A quantum Hall bilayer at total filling 1/4 of graphene's N = 1 Landau level, with bare Coulomb repulsion

Spin-polarized electrons, half in each of two infinite planes, are confined to graphene's N = 1 Landau level, at total filling ν = 1/4, with no tunnelling. Lengths are in magnetic lengths ℓ, and energies in e²/ℓ. The pair potential is v(r) = 1/r, with transform v̂(k) = 2π/k. The level's form factor is F = 1 − (1/4)x, with x = k². Between the layers it is v_o = v(√(r² + d²)), for separations d = 0.2, 0.6 and 3. We bound ε, the least interaction energy per particle less the uniform mean field, in this projected model.

Bounds are rounded outwards: lower ones and their terms down, and upper ones (the trial states' energies) up. Gaps and percentages come from the printed numbers.

A particle has on average aₘ ≥ 0 partners of relative angular momentum m in its own layer, and bₘ ≥ 0 in the other. The guiding centres Rⱼ have three nonnegative structure factors s = ⟨|Σⱼσⱼ exp(ik·Rⱼ)|²⟩/N, averaged over angles. In s₊, σ = 1 and the mean density's peak is removed; in s₋, σ = ±1 by layer; and in sₓ, σ flips the layer. With [f] = ∫s f exp(−x/2) dx, x = k² and Laguerre's Lₘ(x),

aₘ = 1/4 − 2(−1)ᵐ + ([Lₘ]₊ + [Lₘ]₋)/2, bₘ = 1/4 + ([Lₘ]₊ − [Lₘ]₋)/2, [Lₘ]ₓ = (−1)ᵐ(2 − bₘ).

The last relation holds because swapping a pair's labels is, by the statistics, swapping its positions. Likewise aₘ = 0 for even m. With U_± = F²(v̂ ± v̂_o)/(8π), ε = ε₀ + ([U₊]₊ + [U₋]₋)/2, where ε₀ = −½∫(U₊ + U₋) exp(−x/2) dx = −0.43083, rounded down. Since s ≥ 0, any W ≤ U has [W] ≤ [U], and any Y ≥ 0 has [Y] ≥ 0. A certificate is a W whose moment the constraints bound from below. Interval arithmetic proves each inequality for all x > 0.

d = 0.2.
W₊ = 0.2366L₀ + 0.1093L₁ + 0.04655L₂ + 0.01015L₃ = 0.4026 − 0.23285x + 0.077x²/2 − 0.01015x³/6 ≤ U₊
W₋ = 0.0286L₀ + 0.012L₁ + 0.00575L₂ + 0.00045L₃ = 0.0468 − 0.02485x + 0.0071x²/2 − 0.00045x³/6 ≤ U₋
Y = 0.0001L₀ ≥ 0

x | 0.5 | 1.2 | 2 | 4 | 6.8 | 8 | 15
U₊ | 0.5057 | 0.2017 | 0.0775 | 0 | 0.0749 | 0.1386 | 0.7131
W₊ | 0.2956 | 0.1757 | 0.0774 | −0.0211 | 0.0675 | 0.1377 | −0.1370
U₋ | 0.0357 | 0.0220 | 0.0109 | 0 | 0.0191 | 0.0382 | 0.2632
W₋ | 0.0353 | 0.0220 | 0.0107 | −0.0006 | 0.0184 | 0.0368 | 0.2197
Y | 0.0001 | 0.0001 | 0.0001 | 0.0001 | 0.0001 | 0.0001 | 0.0001

So [W₊]₊ + [W₋]₋ − [Y]ₓ = 0.371 − 0.8052ν + 0.2081b₀ + 0.1213a₁ + 0.0973b₁ + 0.0408b₂ + 0.0106a₃ + 0.0097b₃, and ε ≥ −0.43083 + 0.08485 = −0.34598.

d = 0.6.
W₊ = 0.1965L₀ + 0.092L₁ + 0.0385L₂ + 0.009L₃ = 0.336 − 0.196x + 0.0655x²/2 − 0.009x³/6 ≤ U₊
W₋ = 0.0725L₀ + 0.033L₁ + 0.0155L₂ + 0.003L₃ = 0.124 − 0.073x + 0.0245x²/2 − 0.003x³/6 ≤ U₋

x | 0.5 | 1.2 | 2 | 4 | 6.8 | 8 | 15
U₊ | 0.4478 | 0.1698 | 0.0631 | 0 | 0.0568 | 0.1046 | 0.5359
W₊ | 0.2460 | 0.1454 | 0.0630 | −0.0200 | 0.0459 | 0.0960 | −0.2978
U₋ | 0.0936 | 0.0539 | 0.0253 | 0 | 0.0372 | 0.0722 | 0.4404
W₋ | 0.0905 | 0.0532 | 0.0230 | −0.0040 | 0.0368 | 0.0680 | 0.0978

So [W₊]₊ + [W₋]₋ = 0.372 − 0.672ν + 0.124b₀ + 0.125a₁ + 0.059b₁ + 0.023b₂ + 0.012a₃ + 0.006b₃, and ε ≥ −0.43083 + 0.10200 = −0.32883.

d = 3.
W₊ = 0.1805L₀ + 0.092L₁ + 0.046L₂ + 0.018L₃ + 0.0065L₄ + 0.0025L₅ = 0.3455 − 0.2765x + 0.164x²/2 − 0.069x³/6 + 0.019x⁴/24 − 0.0025x⁵/120 ≤ U₊
W₋ = 0.1735L₀ + 0.09L₁ + 0.046L₂ + 0.018L₃ + 0.0065L₄ + 0.0025L₅ = 0.3365 − 0.2745x + 0.164x²/2 − 0.069x³/6 + 0.019x⁴/24 − 0.0025x⁵/120 ≤ U₋
Y = 0.001L₀ ≥ 0

x | 0.5 | 1.1 | 1.4 | 2 | 2.8 | 4.9 | 5.2 | 9.2
U₊ | 0.3031 | 0.1307 | 0.0918 | 0.0448 | 0.0135 | 0.0057 | 0.0099 | 0.1393
W₊ | 0.2264 | 0.1264 | 0.0905 | 0.0405 | 0.0068 | 0.0040 | 0.0076 | 0.0856
U₋ | 0.2382 | 0.1199 | 0.0867 | 0.0436 | 0.0134 | 0.0057 | 0.0099 | 0.1393
W₋ | 0.2184 | 0.1196 | 0.0843 | 0.0355 | 0.0034 | 0.0048 | 0.0090 | 0.0950
Y | 0.0010 | 0.0010 | 0.0010 | 0.0010 | 0.0010 | 0.0010 | 0.0010 | 0.0010

So [W₊]₊ + [W₋]₋ − [Y]ₓ = 0.47 − 0.691ν + 0.008b₀ + 0.182a₁ + 0.002b₁ + 0.036a₃ + 0.005a₅, and ε ≥ −0.43083 + 0.14862 = −0.28221.

Upper bounds come from Hartree–Fock states. In a coherent one every electron is in the layers' even superposition, and in a staggered one each layer has its own shifted copy of the pattern.

State | d = 0.2 | d = 0.6 | d = 3
coherent uniform occupation | −0.1020 | −0.0935 | −0.0715
coherent stripes | −0.2756 (period 4.7) | −0.2588 (period 4.8) | −0.2038 (period 4.8)
coherent triangular Wigner crystal | −0.3148 | −0.2949 | −0.2302
coherent triangular crystal of 2-particle bubbles | −0.2452 | −0.2343 | −0.1899
coherent triangular crystal of 3-particle bubbles | −0.1767 | −0.1721 | −0.1485
staggered stripes | −0.2735 (period 9.2) | −0.2540 (period 8.9) | −0.2181 (period 6.3)
staggered triangular Wigner crystal | −0.2944 | −0.2825 | −0.2589
staggered square Wigner crystal | −0.3118 | −0.2958 | −0.2597
staggered square crystal of 2-particle bubbles | −0.2354 | −0.2148 | −0.1480

Optimized lower bounds follow, first from the pair constraints up to a given m, and last with one group of them left out.

Constraints | d = 0.2 | d = 0.6 | d = 3 | Time
s ≥ 0 alone | −0.4309 | −0.4309 | −0.4309 | –
m ≤ 1 | −0.3980 | −0.3881 | −0.3778 | 0.1 s
m ≤ 3 | −0.3456 | −0.3275 | −0.2954 | 0.2 s
m ≤ 5 | −0.3414 | −0.3216 | −0.2778 | 0.2 s
m ≤ 7 | −0.3414 | −0.3211 | −0.2720 | 0.2 s
m ≤ 11 | −0.3412 | −0.3210 | −0.2699 | 0.4 s
m ≤ 15 | −0.3410 | −0.3207 | −0.2699 | 0.5 s
m ≤ 19 | −0.3410 | −0.3206 | −0.2699 | 0.7 s
m ≤ 19 without the statistics' zeros | −0.3410 | −0.3206 | −0.2699 | –
m ≤ 18 without aₘ ≥ 0 | −0.4255 | −0.4237 | −0.4231 | –
m ≤ 19 without bₘ ≥ 0 | −0.3980 | −0.3523 | −0.2723 | –
m ≤ 19 without sₓ ≥ 0 | −0.3410 | −0.3206 | −0.2699 | –

With gaps relative to the best trial energy:
At d = 0.2, −0.3410 ≤ ε ≤ −0.3148 (8.3%).
At d = 0.6, −0.3206 ≤ ε ≤ −0.2958 (8.4%).
At d = 3, −0.2699 ≤ ε ≤ −0.2597 (3.9%).

The first amplitudes at the relaxations' optima are uncertified, and 0 means under 0.0005.

m | 0 | 1 | 2 | 3 | 4 | 5 | 6 | 7
pseudopotential Vₘ in a layer | 0.706 | 0.492 | 0.376 | 0.293 | 0.252 | 0.225 | 0.205 | 0.189
d = 0.2, Vₘ across | 0.648 | 0.467 | 0.363 | 0.292 | 0.251 | 0.224 | 0.205 | 0.189
d = 0.2, aₘ | 0 | 0 | 0 | 0 | 0 | 0 | 0 | 1.37
d = 0.2, bₘ | 0 | 0 | 0 | 0 | 0 | 0 | 1.32 | 3.33
d = 0.6, Vₘ across | 0.552 | 0.421 | 0.340 | 0.284 | 0.247 | 0.222 | 0.203 | 0.188
d = 0.6, aₘ | 0 | 0 | 0 | 0 | 0 | 0 | 0 | 1.37
d = 0.6, bₘ | 0 | 0 | 0 | 0 | 0 | 0 | 1.32 | 3.33
d = 3, Vₘ across | 0.269 | 0.243 | 0.222 | 0.205 | 0.191 | 0.180 | 0.170 | 0.161
d = 3, aₘ | 0 | 0 | 0 | 0 | 0 | 0 | 0 | 0
d = 3, bₘ | 0 | 0 | 0 | 0 | 0 | 1.90 | 1.70 | 0